Positive kernels for the spin-1 chain with Ising couplings 3/(4r² − 1), short-range XX bonds and short-range Ising bonds

Each site n ∈ ℤ has a spin Sₙ of length 1 (ħ = 1), and

H = Σₙ Σᵣ J(r) SᶻₙSᶻₙ₊ᵣ + Σₙ [0.25 (SˣₙSˣₙ₊₁ + SʸₙSʸₙ₊₁) − 0.5 SᶻₙSᶻₙ₊₁],

with J(r) = 3/(4r² − 1) for every r ≥ 1. Bound the ground-state energy per site, e, with no cut-off on the range.

Bounds are rounded outwards (lower ones down, upper ones up), and each term of a lower bound is rounded down. Gaps and percentages come from the printed numbers.

For a block of ℓ adjacent spins with total spin T, let Q(ℓ) = (Tᶻ)² ≥ 0. Summed over positions, it holds each pair at distance r < ℓ with weight 2(ℓ − r), and each (Sᶻₙ)² with weight ℓ. Since J = 1, 1/5, 3/35, 1/21, 1/33, 3/143, … is convex, the numbers a(ℓ) = [J(ℓ − 1) − 2J(ℓ) + J(ℓ + 1)]/2 are positive: a(4) = 4/385, a(5) = 4/1001, a(6) = 4/2145, a(7) ≈ 0.000987, …. Per site, the sum of a(ℓ)Q(ℓ) over ℓ ≥ 4 is ½G(0) (Sᶻₙ)² + Σᵣ G(r) SᶻₙSᶻₙ₊ᵣ, where G equals J for r ≥ 3 and continues inwards along a straight line, G(2) = 13/105, G(1) = 17/105 and G(0) = 1/5. G is called a positive kernel because this operator is nonnegative.

Taking that operator out of H leaves J − G = 88/105 at r = 1 and 8/105 at r = 2, the short-range terms, and the self-energy −(1/10) (Sᶻₙ)². This is the sum of the translates of

K = (71/420) (Sᶻ₁Sᶻ₂ + Sᶻ₂Sᶻ₃) + (8/105) Sᶻ₁Sᶻ₃ + (1/8) (Sˣ₁Sˣ₂ + Sʸ₁Sʸ₂ + Sˣ₂Sˣ₃ + Sʸ₂Sʸ₃) − (1/30) [(Sᶻ₁)² + (Sᶻ₂)² + (Sᶻ₃)²],

and so at least K's lowest level per site. The sectors of K begin at −0.46634 for total Sᶻ = 0 (7 states), −0.465 for ±1 (6), −0.127 for ±2 (3) and 11/35 ≈ 0.314 for ±3 (1). So e ≥ −0.4664.

A matrix-product state of bond dimension 24, with blocks of over 49 spins bounded piecewise by Cauchy–Schwarz, gives e ≤ −0.4350. It has ⟨Q(4)⟩ = 0.38, ⟨Q(5)⟩ = 0.65, ⟨Q(6)⟩ = 0.41, ⟨Q(7)⟩ = 0.63 and ⟨Q(12)⟩ = 0.46. Its Σ a(ℓ)⟨Q(ℓ)⟩ over 4 ≤ ℓ ≤ 49 is 0.0089, which is 28% of the gap from −0.4350 down to −0.4664.

Using only blocks with ℓ ≥ 6 gives G(0), …, G(4) ≈ 0.07692, 0.0676, 0.0583, 0.04895, 0.0396, so J − G ≈ 0.9324, 0.1417, 0.0368, 0.0080. Sharing each remaining term unevenly among its copies on five spins gives

K = 0.06 Sᶻ₁Sᶻ₂ + 0.1562 Sᶻ₂Sᶻ₃ + 0.1562 Sᶻ₃Sᶻ₄ + 0.06 Sᶻ₄Sᶻ₅ + 0.04 Sᶻ₁Sᶻ₃ + 0.0617 Sᶻ₂Sᶻ₄ + 0.04 Sᶻ₃Sᶻ₅ + 0.0184 Sᶻ₁Sᶻ₄ + 0.0184 Sᶻ₂Sᶻ₅ + 0.008 Sᶻ₁Sᶻ₅ + 0.05 (Sˣ₁Sˣ₂ + Sʸ₁Sʸ₂) + 0.075 (Sˣ₂Sˣ₃ + Sʸ₂Sʸ₃) + 0.075 (Sˣ₃Sˣ₄ + Sʸ₃Sʸ₄) + 0.05 (Sˣ₄Sˣ₅ + Sʸ₄Sʸ₅) − 0.01 (Sᶻ₁)² − 0.02 (Sᶻ₂)² + 0.0215 (Sᶻ₃)² − 0.02 (Sᶻ₄)² − 0.01 (Sᶻ₅)².

The lowest sectors of K begin at −0.443 for total Sᶻ = 0, −0.4453 for ±1, −0.350 for ±2 and −0.253 for ±3. So e ≥ −0.4453 − 0.0002 (rounding of the couplings) = −0.4455.

Below, couplings that fit in a cluster are bounded by minimizing over density matrices with equal left and right marginals. The longer ones are each set to their least value, −J(r), or absorbed in a kernel that equals J at those distances. It is the straight line, or an optimized one that may hold any squares of weighted sums of 25 adjacent spins. A gap is the distance to −0.4350 as a fraction of |e| ≈ 0.4350.

spins | ΣJ beyond the cluster | bond by bond | gap | straight line | gap | optimized | gap | its time
3 | 0.30 | −0.786 | 81% | −0.466 | 7.1% | −0.461 | 6.0% | 0.09 s
4 | 0.21 | −0.697 | 60% | −0.465 | 6.9% | −0.460 | 5.7% | 0.1 s
5 | 0.17 | −0.616 | 42% | −0.4446 | 2.2% | −0.4430 | 1.8% | 0.4 s

Altogether −0.4430 ≤ e ≤ −0.4350. The lower bound comes from the table's optimized entry for five spins, by a separate certificate that is not printed. On five spins the optimized kernel leaves a gap of 0.0080, 23 times smaller than the 0.1810 from bounding far bonds one by one. The kernels there, and the uncertified means of SᶻₙSᶻₙ₊ᵣ, are:

r | J | straight-line G | optimized G | mean with the optimized G | in the trial state
0 | – | 0.077 | 0.073 | – | –
1 | 1.0 | 0.068 | 0.069 | −0.606 | −0.605
2 | 0.20 | 0.058 | 0.061 | 0.436 | 0.411
3 | 0.086 | 0.049 | 0.052 | −0.422 | −0.341
4 | 0.048 | 0.040 | 0.041 | 0.448 | 0.290